Ground-state phase diagram of the Blume–Capel model on the kagome lattice

The infinite kagome lattice consists of the integer points (x, y) with x and y not both even, with metric R² = x² + xy + y². Each site has a spin S = 0 or ±1, and H = Σ J SᵢSⱼ + Σ D Sᵢ², counting each pair once, with couplings labelled by symmetry class.

class | R² | example | pairs per site
1 | 1 | (1,0) to (0,1) | 2

Bound the ground-state energy per site, E₀, for all real J₁ and D.

With spatial averages Q = ⟨S²⟩ and C = ⟨SᵢSⱼ⟩, the energy per site is E = DQ + 2J₁C₁. An inequality that holds in every state of a small cluster can be averaged over all the cluster's symmetry images. That makes it a linear constraint on these moments in any configuration, periodic or not. Below, a, b, c, … are the values on a cluster's sites, in order, and brackets give the classes of their pairs.

On the pair a (1,0), b (0,1) [in class 1], the integer N = a−b has ⟨N⟩ = 0 and ⟨N²⟩ = 2Q − 2C₁, so N(N−1) ≥ 0 gives L₁ = Q − C₁ ≥ 0.
On the equilateral triangle a (1,0), b (0,1), c (1,1) [all pairs in class 1], a² + b² + c² + 2ab + 2ac + 2bc ≥ 0 in all 3³ states, so L₂ = Q + 2C₁ ≥ 0.
On the sites of L₂, ab + ac + bc ≥ −1 in all 3³ states, so L₃ = 1 + 3C₁ ≥ 0.

These, with the obvious 1 − Q ≥ 0, enclose a polygon with 4 vertices. As E is linear, its least value at a vertex bounds E₀ from below.

vertex | k with Lₖ = 0 | Q | C₁ | E
I | 1 | 1 | 1 | 2J₁ + D
II | 3 | 1 | −1/3 | (3D − 2J₁)/3
III | 2, 3 | 2/3 | −1/3 | (2D − 2J₁)/3
IV | 1, 2 | 0 | 0 | 0

Periodic structures realize these:
I: S = +1 everywhere.
II: S = +1 where y ≡ 0 mod 2; otherwise S = −1 (3-site cell).
III: S = −1 at (0,1); S = +1 at (1,0); otherwise S = 0, with periods (2,0), (0,2) (3-site cell).
IV: S = 0 everywhere.

As all 4 are realized, the bound is always exact. A realized vertex is a ground state wherever no adjacent vertex (in brackets) is lower:
I: J₁ ≤ 0 (II), 2J₁ + D ≤ 0 (IV).
II: J₁ ≥ 0 (I), D ≤ 0 (III).
III: D ≥ 0 (II), J₁ ≥ D (IV).
IV: 2J₁ + D ≥ 0 (I), D ≥ J₁ (III).

The last table starts from the box in which each moment has its own range, and admits the Lₖ by cluster size. It counts the region's vertices and those that a structure realizes. The searches whose results were kept took 0.01 s, with candidate clusters and inequalities already listed.

inequalities | vertices | realized | relative area
none | 4 | 1 | 2.77
up to 2 sites | 4 | 2 | 2.08
up to 3 sites | 4 | 4 | 1.00